Replacing the long-range repulsion in an acyclic C₉H₁₁ non-Kekulé triradical by a short-range lower bound

The molecule is C₉H₁₁, with the SMILES [CH2]C([CH2])=CC([CH2])=CC=C. Its nine carbons, numbered in that order, have one π orbital each, and the eight bonds are 1–2–3, 4–5–6, 7–8–9, 2–4 and 5–7. The Hamiltonian is H = −t Σ hᵢⱼ + U Σ nᵢ↑nᵢ↓ + Σ Vᵢⱼ(nᵢ − 1)(nⱼ − 1), where hᵢⱼ = Σσ (c†ᵢσ cⱼσ + h.c.) hops along a bond. Here t = 2.4 eV and U = 8 eV. The geometry is idealized as flat, with bonds of 1.4 Å and 120° angles; 1–2–4–5, 2–4–5–7, 4–5–7–8 and 5–7–8–9 are trans. The last sum has each pair of atoms once. At r Å apart, Vᵢⱼ is the screened form U/(2√(1 + 0.6117r²)) rounded to 0.01 eV, which at the shortest distances gives 2.70 eV at 1.40 Å, 1.87 eV at 2.42 Å and 1.66 eV at 2.80 Å.

E₀ is the lowest energy of this finite Pariser–Parr–Pople model with nine π electrons. How much of the repulsion can a short-range model keep, while staying below it as an operator?

Bounds are rounded outwards (lower ones down, upper ones up), and the uniform repulsion W is rounded down. Errors come from the printed numbers.

Up to one-body terms the repulsion is ½Σᵢⱼ Vᵢⱼnᵢnⱼ, with Vᵢᵢ = U. Some of its rows are:
atom 1: 8.00, 2.70, 1.87, 1.87, 1.31, 1.16, 1.02, 0.82, 0.69
atom 2: 2.70, 8.00, 2.70, 2.70, 1.87, 1.66, 1.31, 1.02, 0.82
atom 3: 1.87, 2.70, 8.00, 1.87, 1.66, 1.87, 1.16, 0.98, 0.78
atom 4: 1.87, 2.70, 1.87, 8.00, 2.70, 1.87, 1.87, 1.31, 1.02
atom 5: 1.31, 1.87, 1.66, 2.70, 8.00, 2.70, 2.70, 1.87, 1.31
atom 6: 1.16, 1.66, 1.87, 1.87, 2.70, 8.00, 1.87, 1.66, 1.16
atom 7: 1.02, 1.31, 1.16, 1.87, 2.70, 1.87, 8.00, 2.70, 1.87
atom 8: 0.82, 1.02, 0.98, 1.31, 1.87, 1.66, 2.70, 8.00, 2.70

Put xᵢ = nᵢ − 1, so that Σxᵢ = 0; all eigenvalues below are on such neutral vectors. If V − W is positive semidefinite on them, dropping ½x·(V − W)x can only lower the energy. This is Onsager's argument, and it leaves the repulsion W and a one-body potential. The simpler model's ground state, tried in the full H, also gives an upper bound. A uniform on-site W can be as large as V's least eigenvalue, 4.708 eV, whose charge pattern is (0.08, −0.39, 0.10, 0.44, −0.64, 0.25, 0.35, −0.21, 0.02). With W = 4.7 eV, the dropped term's mean in H's numerical ground state is spread over V's eigenvectors as follows.

eigenvalue v | ⟨x²⟩ along it | ½(v − 4.7)⟨x²⟩
4.708 | 0.5174 | 0.002
4.817 | 0.4777 | 0.028
5.077 | 0.4579 | 0.086
5.701 | 0.2580 | 0.129
5.823 | 0.2278 | 0.128
6.450 | 0.2265 | 0.198
7.577 | 0.1200 | 0.173
10.257 | 0.0415 | 0.115

A small semidefinite program then chooses, for each of three ranges, a W that is positive semidefinite on neutral vectors and makes that mean nearly least, and V − W ⪰ 0 is checked exactly after rounding. The table has each entry where some W isn't 0.

atom or pair | V | W on-site | W up to one bond | W up to two bonds
1 | 8.00 | 5.99 | 5.97 | 7.27
2 | 8.00 | 4.12 | 5.50 | 6.81
3 | 8.00 | 5.59 | 5.60 | 6.50
4 | 8.00 | 5.32 | 5.29 | 6.38
5 | 8.00 | 4.24 | 5.52 | 5.66
6 | 8.00 | 5.29 | 5.81 | 5.17
7 | 8.00 | 5.18 | 5.36 | 6.26
8 | 8.00 | 4.23 | 5.26 | 6.81
9 | 8.00 | 5.90 | 6.60 | 7.32
1–2 | 2.70 | 0 | 0.54 | 1.83
2–3 | 2.70 | 0 | 0.51 | 1.50
2–4 | 2.70 | 0 | 0.39 | 1.33
4–5 | 2.70 | 0 | 0.40 | 0.75
5–6 | 2.70 | 0 | 0.56 | 0.27
5–7 | 2.70 | 0 | 0.52 | 0.72
7–8 | 2.70 | 0 | 0.18 | 1.31
8–9 | 2.70 | 0 | 0.72 | 1.86
1–3 | 1.87 | 0 | 0 | 1.03
1–4 | 1.87 | 0 | 0 | 0.83
2–5 | 1.87 | 0 | 0 | 0.21
3–4 | 1.87 | 0 | 0 | 0.47
4–6 | 1.87 | 0 | 0 | −0.14
4–7 | 1.87 | 0 | 0 | 0.28
5–8 | 1.87 | 0 | 0 | 0.18
6–7 | 1.87 | 0 | 0 | −0.07
7–9 | 1.87 | 0 | 0 | 0.84

Each interacting model's energy is certified by Barta's inequality in Lieb's cone of spin-reflection-positive states, in about 0.03 s. The best determinant found, with Sᶻ = 3/2, gives −13.506 eV, which is 1.025 eV above the last row's upper bound. Errors are measured from that bound, as shares of this correlation energy.

W | largest eigenvalue of V − W | dropped term's mean in H's state | Σ⟨nᵢ↑nᵢ↓⟩ in the simpler model | E₀ ≥ | E₀ ≤ | lower bound's error
none (Hartree) | 10.26 | 6.327 | degenerate | −22.819 | – | 809%
uniform on-site | 5.56 | 0.859 | 1.27 | −15.455 | −14.462 | 90%
on-site | 5.27 | 0.599 | 1.23 | −15.167 | −14.492 | 62%
up to one bond | 3.85 | 0.303 | 1.20 | −14.847 | −14.519 | 31%
up to two bonds | 0.89 | 0.129 | 1.18 | −14.663 | −14.529 | 13%
all of V | 0.00 | 0.000 | 1.16 | −14.532 | −14.531 | –

Cutting V off in the fluctuations x, while keeping the one-body potential, isn't safe. Taking U alone or U and the bonds' Vᵢⱼ as W leaves least eigenvalues of −3.29 and −3.96 eV in V − W, and gives energies of about −11.907 and −14.325 eV, both above E₀.